Magnetization steps of spins 3/2 on a ring of 9

All 9 sites have spin s = 3/2. H = Σ J Sᵢ·Sⱼ over 9 bonds:
J = 1 on 1–2, 1–9, 2–3, 3–4, 4–5, 5–6, 6–7, 7–8, 8–9
Bound the lowest energy E(S) of each total spin. With M the total Sᶻ, which M are provably the ground state's in H − hM?

Bounds on E(S) are rounded outwards (lower ones down, upper ones up), and the largest ε is rounded up. Gaps, steps and percentages come from the printed numbers.

The polarized state has E(27/2) = 9×2.25 = 20.25. A magnon Σ uᵢS⁻ᵢ lowers this by ε if εuᵢ = Σⱼ J sⱼ(uᵢ − uⱼ). Here Σⱼ J sⱼ is 3 on every site, which leads to ε(ε − 9/2)²(ε³ − 9ε² + (81/4)ε − 81/8)² = 0. The largest ε is the top root of ε³ − 9ε² + (81/4)ε − 81/8, just under 5.8191 (2-fold). With each spin split into 2s spins 1/2, magnons are bosons whose hard cores and SᶻSᶻ repulsion (J > 0) only raise the energy, so E(27/2 − k) ≥ 20.25 − 5.8191k, and ε is the saturation field.

For S = 9/2, split H − 2M into solvable pieces, whose minima add up to a lower bound. S(A) sums the spins on the sites A, and a ⊗ b → c gives the sizes of two spins and of their sum. M′ is a piece's own M:
  S₁·S₂ − M′ is least at 3/2 ⊗ 3/2 → 0: −3.75 − 1×0 = −3.75; likewise S₁·S₉, S₂·S₃, S₃·S₄, S₄·S₅, S₅·S₆, S₆·S₇, S₇·S₈ and S₈·S₉
The pieces' fields total 2×1 = 2 on every site. The sum is −9×3.75 = −33.75, so at M = S, E(S) ≥ −33.75 + 2S.

A moment bound minimizes ⟨H⟩ requiring only ⟨O†O⟩ ≥ 0 for spin polynomials O of a given degree (at degree 3, scalars and vectors on connected sites), and that S² acts as S(S+1) in the moments used. From degree 2 it also uses two facts about a sector's lowest state: ⟨[H, Sᵢ·Sⱼ×Sₖ]⟩ = 0, and ⟨[O, [H, O]]⟩ ≥ 0 for O = Σ c Sᵢ·Sⱼ. At S = 9/2 the sizes are 4 (<0.1 s), 54 (<0.1 s) and 114 (<0.1 s) moments. Certified bounds on E(S), with the pieces retuned for each S:
S | multiplets | magnons ≥ | pieces ≥ | degree 1 ≥ | degree 2 ≥ | degree 3 ≥ | trial ≤
25/2 | 8 | 14.430 | 14.250 | 4.654 | 14.075 | 14.346 | 14.431
23/2 | 36 | 8.611 | 8.250 | −0.734 | 8.342 | 8.602 | 8.888
21/2 | 120 | 2.792 | 2.250 | −5.691 | 3.049 | 3.357 | 3.739
19/2 | 321 | −3.027 | −3.750 | −10.217 | −1.804 | −1.468 | −1.001
17/2 | 720 | −8.846 | −8.750 | −14.312 | −6.216 | −5.867 | −5.331
15/2 | 1392 | −14.665 | −12.750 | −17.976 | −10.184 | −9.835 | −9.244
13/2 | 2352 | −20.484 | −16.750 | −21.208 | −13.705 | −13.368 | −12.733
11/2 | 3501 | −26.303 | −20.750 | −24.010 | −16.774 | −16.460 | −15.796
9/2 | 4600 | −32.122 | −24.750 | −26.381 | −19.386 | −19.105 | −18.448
7/2 | 5300 | −37.941 | −26.750 | −28.321 | −21.529 | −21.291 | −20.630
5/2 | 5256 | −43.761 | −27.000 | −29.829 | −23.189 | −22.992 | −22.394
3/2 | 4269 | −49.580 | −27.000 | −30.907 | −24.349 | −24.185 | −23.729
1/2 | 2400 | −55.399 | −27.000 | −31.553 | −24.983 | −24.838 | −24.647

Relative to the spectrum's width, about 20.25 + 24.647 = 44.897, the worst gaps to the trial energies are 68% for magnons (at S = 1/2), 14% for pieces (at S = 9/2), 22% for degree 1 (at S = 25/2), 2.2% for degree 2 (at S = 11/2) and 1.5% for degree 3 (at S = 11/2).

M = S is lowest wherever its trial energy − hS is below the lower bound − hS′ of every other spin S′. That proves these steps below saturation:
  M = 1/2 between h = 0 and −24.185 + 24.647 = 0.462
  M = 23/2 between h = 8.888 − 3.357 = 5.531 and 14.43 − 8.888 = 5.542
The widest of these, at 1/27 of the full M, spans 7.9% of the saturation field. The table leaves M = 3/2, 5/2, 7/2, 9/2, 11/2, 13/2, 15/2, 17/2, 19/2, 21/2 and 25/2 undecided.